Casimir inequalities for a spin-1 Heisenberg strip with two sites, one triangle and one square per cell

Each cell n ∈ ℤ has spins aₙ and bₙ of length 1 (ħ = 1), and

H = Σₙ [aₙ·bₙ + bₙ·aₙ₊₂ + aₙ·aₙ₊₁ + bₙ·bₙ₊₂].

Bound the ground-state energy per cell, e, in exact rationals by adding angular momenta.

Bounds are rounded outwards (lower ones down, upper ones up), but a fraction's decimal after ≈ is rounded to the nearest. The gap and percentages come from the printed bounds.

Averaged over n, let x = ⟨aₙ·bₙ + bₙ·aₙ₊₂⟩/2, y = ⟨aₙ·aₙ₊₁⟩ and z = ⟨bₙ·bₙ₊₂⟩, so that e = 2x + y + z. A block here is two groups of spins, with one coupling inside each and one between them. The pairs in a group of total length A add up to [A(A + 1) − Σs(s + 1)]/2, and groups of lengths A ≥ B have a scalar product in [−B(A + 1), AB]. A block's lowest level, averaged over its images under the lattice's symmetries, is a linear inequality on the means, and a linear program combines these.

Single bonds give x ≥ −2, y ≥ −2 and z ≥ −2, so e ≥ −4 − 2 − 2 = −8.

Blocks of three spins:
- (b₁ + a₃ + b₃)² ≥ 0 puts its three pairs' sum at or above (0 − 3×2)/2, so 2x + z ≥ −3 (the last optimum had −6).
- a₂·(a₁ + a₃) ≥ −1×(2 + 1), so y ≥ −3/2 (was −2).
Then e = (2x + z) + y ≥ −3 − 3/2 = −9/2 = −4.5. An optimal point is x = −1, y = −3/2, z = −1. Such blocks of four, five or six gain nothing in x, y and z alone.

Bring in the uncoupled p = ⟨bₙ·aₙ₊₁⟩ and q = ⟨aₙ·bₙ₊₁ + bₙ·aₙ₊₃⟩/2, which must cancel in the end:
- With b₁ + a₂ + b₃ of length 0, 1, 2 or 3, 2 a₃·(b₁ + a₂ + b₃) + b₁·a₂ + b₁·b₃ + a₂·b₃ is at least 0 − 3 = −3, −4 − 2 = −6, −6 + 0 = −6 or −8 + 3 = −5, so 4x + 2y + z + p + q ≥ −6.
- With b₁ + b₃ of length 0, 1 or 2, −a₂·(b₁ + b₃) + b₁·b₃ is at least 0 − 2 = −2, −1 − 1 = −2 or −2 + 1 = −1, so z − p − q ≥ −2.
Then e = (1/2)(4x + 2y + z + p + q) + (1/2)(z − p − q) ≥ −3 − 1 = −4. An optimal point is x = −5/8, y = −3/2, z = −5/4, p = 7/8, q = −1/8.

All two-group blocks of up to six among nine consecutive spins (ordered a₁, b₁, a₂, …), with 13 unknowns, give e ≥ −3.7018 from 10 inequalities, a separate certificate that is not printed. The uncoupled p and q were picked with hindsight, by trying subsets of the means in this program's certificate.

From above, take products of blocks in which two groups at full length are coupled to their least total spin. The projection theorem gives the moments, and a bond between blocks has their product. Periods of 1, 2, 3 and 4 cells were searched.
- Single spins, repeated every two cells: point a₁, b₂ up and b₁, a₂ down. Then x = −1, y = −1 and z = 1, so e ≤ −2.
- Pairs: nothing lower was found.
- Up to four spins, repeated every three cells: couple b₁ with b₃ to a singlet, so that ⟨b₁·b₃⟩ = −2; couple a₂ + a₄ (spin 2) with b₂ + a₃ (spin 2) to a singlet, so that, for example, ⟨a₂·b₂⟩ = −3/2. Then x = (4×0 − 2×3/2)/6 = −1/2, y = (0 − 2×3/2)/3 = −1 and z = (−2 + 2×0)/3 = −2/3, so e ≤ −8/3 ≈ −2.6667.

Numerically, locally translation-invariant density matrices on 7 spins certify e ≥ −3.699 (0.8 s for the best cluster tried), and a matrix-product state of bond dimension 32 certifies e ≤ −3.232 (2 s). The gap between the rational bounds −3.7018 (from all two-group blocks) and −8/3 is 1.04, about 32% of |e| ≈ 3.232.

The matrix-product state has x = −0.6734, y = −1.1931, z = −0.6922, p = 0.4928 and q = 0.3758 (uncertified). Its excess over −4, which includes its own error, is the sum of each inequality's slack times its multiplier:

inequality | slack | multiplier | product
4x + 2y + z + p + q ≥ −6 | 1.0966 | 1/2 | 0.5483
z − p − q ≥ −2 | 0.4392 | 1/2 | 0.2196

These products, from the rounded means, add up to 0.7679.

With coupling J on the z bonds, e = 2x + y + Jz. Keep to coupled pairs. Other blocks then matter too:
- a₃·(b₁ + a₂ + b₃ + a₄) ≥ −1×(4 + 1), so x + y ≥ −5/2.
- With b₁ + b₃ of length 0, 1 or 2, 2 a₃·(b₁ + b₃) + b₁·b₃ is at least 0 − 2 = −2, −4 − 1 = −5 or −6 + 1 = −5, so 4x + z ≥ −5.
- a₃·(b₁ + a₂ + b₃) ≥ −1×(3 + 1), so 2x + y ≥ −4.
- With b₁ + b₃ of length 0, 1 or 2, a₃·(b₁ + b₃) + 2 b₁·b₃ is at least 0 − 4 = −4, −2 − 2 = −4 or −3 + 2 = −1, so x + z ≥ −2.
- b₃·(b₁ + b₅) ≥ −1×(2 + 1), so z ≥ −3/2.

J | optimal x, y, z | e ≥
0 to 1/4 | −3/2, −1, 1 | −4 + J
1/4 to 2 | −1, −3/2, −1 | −7/2 − J
2 to 4 | −1/2, −3/2, −3/2 | −5/2 − (3/2)J